Order of two Bloch levels at S in an orthorhombic lattice with space group Pccn

A particle in the infinite continuum has H = −∇² + V, with

V = 2.5 C₁ + 1.5 C₂ + 2 C₃
C₁ = sin x sin y
C₂ = sin y sin 2z
C₃ = sin 2x cos y sin z

The coordinates are the phases bᵢ·r of the cell's reciprocal basis, so ∇² = ∂x² + 0.75∂y² + 1.25∂z², with energies in units of ħ²b₁²/2m. Reciprocal vectors G = (h, j, l) have integer entries, and |G|² = h² + 0.75j² + 1.25l².

At Bloch vector k = (1/2, 1/2, 0), sector A is odd under (x, y, z) → (−x + π, y, z + π) and (x, −y + π, z + π). Sector B is even under (x, −y + π, z + π), and odd under (−x + π, y, z + π). Bound their lowest levels, E_A and E_B, and Δ = E_B − E_A.

Bounds are rounded outwards (lower ones down, upper ones up). Percentages and bounds on Δ come from the printed numbers.

Term by term V ≥ −(2.5×1 + 1.5×1 + 2×1) = −6, and subdividing the cell proves V ≥ v = −4.01.

Sector A has symmetrized waves of kinetic energy 0.4375, 1.6875, 1.6875, …, of which 15 are needed.

function | kinetic energy t | mean square
f₁ = sin(x/2 + y/2) − cos(x/2 − y/2) | 0.4375 | 1
f₂ = cos(x/2 + 3y/2) − sin(x/2 − 3y/2) | 1.9375 | 1
f₃ = cos(3x/2 + y/2) + sin(3x/2 − y/2) | 2.4375 | 1
f₄ = cos(3x/2 + y/2) sin z − sin(3x/2 − y/2) sin z | 3.6875 | 1/2
f₅ = sin(3x/2 + 3y/2) + cos(3x/2 − 3y/2) | 3.9375 | 1
f₆ = sin(x/2 + 5y/2) − cos(x/2 − 5y/2) | 4.9375 | 1
f₇ = sin(3x/2 + 3y/2) sin z − cos(3x/2 − 3y/2) sin z | 5.1875 | 1/2
f₈ = sin(x/2 + y/2) sin 2z − cos(x/2 − y/2) sin 2z | 5.4375 | 1/2
f₉ = cos(3x/2 + 5y/2) + sin(3x/2 − 5y/2) | 6.9375 | 1
f₁₀ = cos(x/2 + 3y/2) sin 2z − sin(x/2 − 3y/2) sin 2z | 6.9375 | 1/2
f₁₁ = sin(5x/2 + y/2) sin z + cos(5x/2 − y/2) sin z | 7.6875 | 1/2
f₁₂ = cos(3x/2 + 5y/2) sin z − sin(3x/2 − 5y/2) sin z | 8.1875 | 1/2
f₁₃ = cos(5x/2 + 3y/2) sin z + sin(5x/2 − 3y/2) sin z | 9.1875 | 1/2
f₁₄ = sin(x/2 + 5y/2) sin 2z − cos(x/2 − 5y/2) sin 2z | 9.9375 | 1/2
f₁₅ = sin(5x/2 + 5y/2) sin z + cos(5x/2 − 5y/2) sin z | 12.1875 | 1/2

C₁f₁ = (1/4) f₁ + (1/4) f₂ + (1/4) f₃ − (1/4) f₅
C₂f₁ = −(1/2) f₈ − (1/2) f₁₀
C₃f₁ = (1/4) f₄ − (1/4) f₇ − (1/4) f₁₁ − (1/4) f₁₃
Vf₁ = 0.625 f₁ + 0.625 f₂ + 0.625 f₃ + 0.5 f₄ − 0.625 f₅ − 0.5 f₇ − 0.75 f₈ − 0.75 f₁₀ − 0.5 f₁₁ − 0.5 f₁₃
C₁f₂ = (1/4) f₁ + (1/4) f₃ − (1/4) f₆ − (1/4) f₉
C₂f₂ = −(1/2) f₈ + (1/2) f₁₄
C₃f₂ = −(1/4) f₄ + (1/4) f₁₁ − (1/4) f₁₂ + (1/4) f₁₅
Vf₂ = 0.625 f₁ + 0.625 f₃ − 0.5 f₄ − 0.625 f₆ − 0.75 f₈ − 0.625 f₉ + 0.5 f₁₁ − 0.5 f₁₂ + 0.75 f₁₄ + 0.5 f₁₅

So f₁ has energy θ = 0.4375 + 0.625 = 1.0625, and squared couplings (after normalization) w₂ = 0.625² = 0.390625, w₃ = 0.625² = 0.390625, w₄ = 0.5²/2 = 0.125, w₅ = 0.625² = 0.390625, w₇ = 0.5²/2 = 0.125, w₈ = 0.75²/2 = 0.28125, w₁₀ = 0.75²/2 = 0.28125, w₁₁ = 0.5²/2 = 0.125 and w₁₃ = 0.5²/2 = 0.125. Orthogonal to f₁ and f₂, H ≥ t + v ≥ 1.6875 − 4.01 = −2.3225. So E = −2.33 is a lower bound if the Schur complement of H − E on f₁ and f₂ is nonnegative. Each other function lowers that by at most the product of its couplings over t + v − E, which leaves [[a, b], [b, c]], with
a = 3.3925 − 0.390625/0.7575 − 0.125/2.0075 − 0.390625/2.2575 − 0.125/3.5075 − 0.28125/3.7575 − 0.28125/5.2575 − 0.125/6.0075 − 0.125/7.5075 ≥ 2.44
c = 4.2675 − 0.390625/0.7575 − 0.125/2.0075 − 0.390625/3.2575 − 0.28125/3.7575 − 0.390625/5.2575 − 0.125/6.0075 − 0.125/6.5075 − 0.28125/8.2575 − 0.125/10.5075 ≥ 3.334
|b| = |0.625 − 0.390625/0.7575 + 0.125/2.0075 − 0.28125/3.7575 + 0.125/6.0075| ≤ 0.118
As a > 0 and ac ≥ b², E_A ≥ −2.33. From above, f₁ + u f₂ has energy (1.0625 + 1.25 u + 1.9375 u²)/(1 + u²), and u = −0.52 gives E_A ≤ 0.74.

Sector B starts at t = 0.4375, 1.6875, 1.6875, …, of which 15 are needed.

function | t | mean square
g₁ = cos(x/2 + y/2) − sin(x/2 − y/2) | 0.4375 | 1
g₂ = sin(x/2 + 3y/2) − cos(x/2 − 3y/2) | 1.9375 | 1
g₃ = sin(3x/2 + y/2) + cos(3x/2 − y/2) | 2.4375 | 1
g₄ = sin(3x/2 + y/2) sin z − cos(3x/2 − y/2) sin z | 3.6875 | 1/2
g₅ = cos(3x/2 + 3y/2) + sin(3x/2 − 3y/2) | 3.9375 | 1
g₆ = cos(x/2 + 5y/2) − sin(x/2 − 5y/2) | 4.9375 | 1
g₇ = cos(3x/2 + 3y/2) sin z − sin(3x/2 − 3y/2) sin z | 5.1875 | 1/2
g₈ = cos(x/2 + y/2) sin 2z − sin(x/2 − y/2) sin 2z | 5.4375 | 1/2
g₉ = sin(3x/2 + 5y/2) + cos(3x/2 − 5y/2) | 6.9375 | 1
g₁₀ = sin(x/2 + 3y/2) sin 2z − cos(x/2 − 3y/2) sin 2z | 6.9375 | 1/2
g₁₁ = cos(5x/2 + y/2) sin z + sin(5x/2 − y/2) sin z | 7.6875 | 1/2
g₁₂ = sin(3x/2 + 5y/2) sin z − cos(3x/2 − 5y/2) sin z | 8.1875 | 1/2
g₁₃ = sin(5x/2 + 3y/2) sin z + cos(5x/2 − 3y/2) sin z | 9.1875 | 1/2
g₁₄ = cos(x/2 + 5y/2) sin 2z − sin(x/2 − 5y/2) sin 2z | 9.9375 | 1/2
g₁₅ = cos(5x/2 + 5y/2) sin z + sin(5x/2 − 5y/2) sin z | 12.1875 | 1/2

C₁g₁ = −(1/4) g₁ − (1/4) g₂ + (1/4) g₃ − (1/4) g₅
C₂g₁ = (1/2) g₈ + (1/2) g₁₀
C₃g₁ = (1/4) g₄ − (1/4) g₇ + (1/4) g₁₁ + (1/4) g₁₃
Vg₁ = −0.625 g₁ − 0.625 g₂ + 0.625 g₃ + 0.5 g₄ − 0.625 g₅ − 0.5 g₇ + 0.75 g₈ + 0.75 g₁₀ + 0.5 g₁₁ + 0.5 g₁₃
C₁g₂ = −(1/4) g₁ + (1/4) g₃ + (1/4) g₆ − (1/4) g₉
C₂g₂ = (1/2) g₈ − (1/2) g₁₄
C₃g₂ = −(1/4) g₄ − (1/4) g₁₁ − (1/4) g₁₂ − (1/4) g₁₅
Vg₂ = −0.625 g₁ + 0.625 g₃ − 0.5 g₄ + 0.625 g₆ + 0.75 g₈ − 0.625 g₉ − 0.5 g₁₁ − 0.5 g₁₂ − 0.75 g₁₄ − 0.5 g₁₅

Here θ = 0.4375 − 0.625 = −0.1875, and w₂ = 0.625² = 0.390625, w₃ = 0.625² = 0.390625, w₄ = 0.5²/2 = 0.125, w₅ = 0.625² = 0.390625, w₇ = 0.5²/2 = 0.125, w₈ = 0.75²/2 = 0.28125, w₁₀ = 0.75²/2 = 0.28125, w₁₁ = 0.5²/2 = 0.125 and w₁₃ = 0.5²/2 = 0.125. Keeping g₁ and g₂, with E = −2.33 below 1.6875 − 4.01:
a = 2.1425 − 0.390625/0.7575 − 0.125/2.0075 − 0.390625/2.2575 − 0.125/3.5075 − 0.28125/3.7575 − 0.28125/5.2575 − 0.125/6.0075 − 0.125/7.5075 ≥ 1.19
c = 4.2675 − 0.390625/0.7575 − 0.125/2.0075 − 0.390625/3.2575 − 0.28125/3.7575 − 0.390625/5.2575 − 0.125/6.0075 − 0.125/6.5075 − 0.28125/8.2575 − 0.125/10.5075 ≥ 3.334
|b| = |−0.625 − 0.390625/0.7575 + 0.125/2.0075 − 0.28125/3.7575 + 0.125/6.0075| ≤ 1.133
As a > 0 and ac ≥ b², E_B ≥ −2.33. From above, g₁ + u g₂ has energy (−0.1875 − 1.25 u + 1.9375 u²)/(1 + u²), and u = 0.27 gives E_B ≤ −0.35.

So far −3.07 ≤ Δ ≤ 1.98, which leaves the order open. Now let P project on a sector's n functions of least kinetic energy, listed above or not. Ritz's upper bound ignores the rest. Schur's lower bound keeps the couplings to them, but lowers V to −4.01 among them. Aronszajn's lowers W = V + 4.01 ≥ 0 to WP(PWP)⁻¹PW, and also bounds the second level, which Temple's inequality needs.

sector | n | Ritz (upper) | Schur | Aronszajn | Temple | (upper − best lower)/splitting | time
A | 1 | 1.07 | −2.33 | −2.33 | no bound | 288% | 4 ms
A | 3 | 1.07 | −2.25 | −2.12 | no bound | 270% | 4 ms
A | 7 | 0.68 | −0.85 | −0.60 | no bound | 108% | 5 ms
A | 17 | 0.46 | 0.18 | 0.22 | −2.08 | 20% | 6 ms
A | 38 | 0.338 | 0.323 | 0.323 | 0.130 | 1.3% | 9 ms
A | 87 | 0.32793 | 0.32707 | 0.32709 | 0.30511 | 0.071% | 23 ms
A | 192 | 0.3272308 | 0.3272235 | 0.3272236 | 0.3268835 | 0.00061% | 83 ms
B | 1 | −0.18 | −2.38 | −2.33 | no bound | 182% | 4 ms
B | 3 | −0.18 | −2.38 | −2.18 | no bound | 169% | 4 ms
B | 7 | −0.56 | −1.29 | −1.14 | no bound | 49% | 4 ms
B | 17 | −0.74 | −0.94 | −0.91 | −2.05 | 14% | 6 ms
B | 38 | −0.8489 | −0.8571 | −0.8566 | −0.9659 | 0.65% | 10 ms
B | 87 | −0.85428 | −0.85524 | −0.85521 | −0.87716 | 0.079% | 24 ms
B | 192 | −0.8551073 | −0.8551109 | −0.8551108 | −0.8552610 | 0.00030% | 86 ms

Hence −1.1823416 ≤ Δ ≤ −1.1823309, and B is lower. Among all the levels at this k (uncertified), E_A is shared by bands 5 and 6 and E_B is shared by bands 1 and 2.

First-order perturbation theory gives Δ = −1.25. Second order gives 1.0625 − 0.390625/1.5 − 0.390625/2 − 0.125/3.25 − 0.390625/3.5 − 0.125/4.75 − 0.28125/5 − 0.28125/6.5 − 0.125/7.25 − 0.125/8.75 ≈ 0.299 for A, which is provably too low, by about 2.4% of |Δ|. For B it gives −0.1875 − 0.390625/1.5 − 0.390625/2 − 0.125/3.25 − 0.390625/3.5 − 0.125/4.75 − 0.28125/5 − 0.28125/6.5 − 0.125/7.25 − 0.125/8.75 ≈ −0.951, which is provably too low, by about 8.1% of |Δ|.

Against E_A ≈ 0.327, at n = 7 the Ritz value, 0.675, is 0.348 too high and the Schur bound, −0.842, is 1.169 too low. The omitted part of the state has mean kinetic energy 4.8 and mean potential −0.9 (uncertified), where the bound assumes −4.01. Giving every omitted function the least of their kinetic energies, 3.6875, makes the Schur bound −1.194, which multiplies its error by 1.3. Using the floor −6 instead makes the Schur bound −2.574, which multiplies its error by 2.5.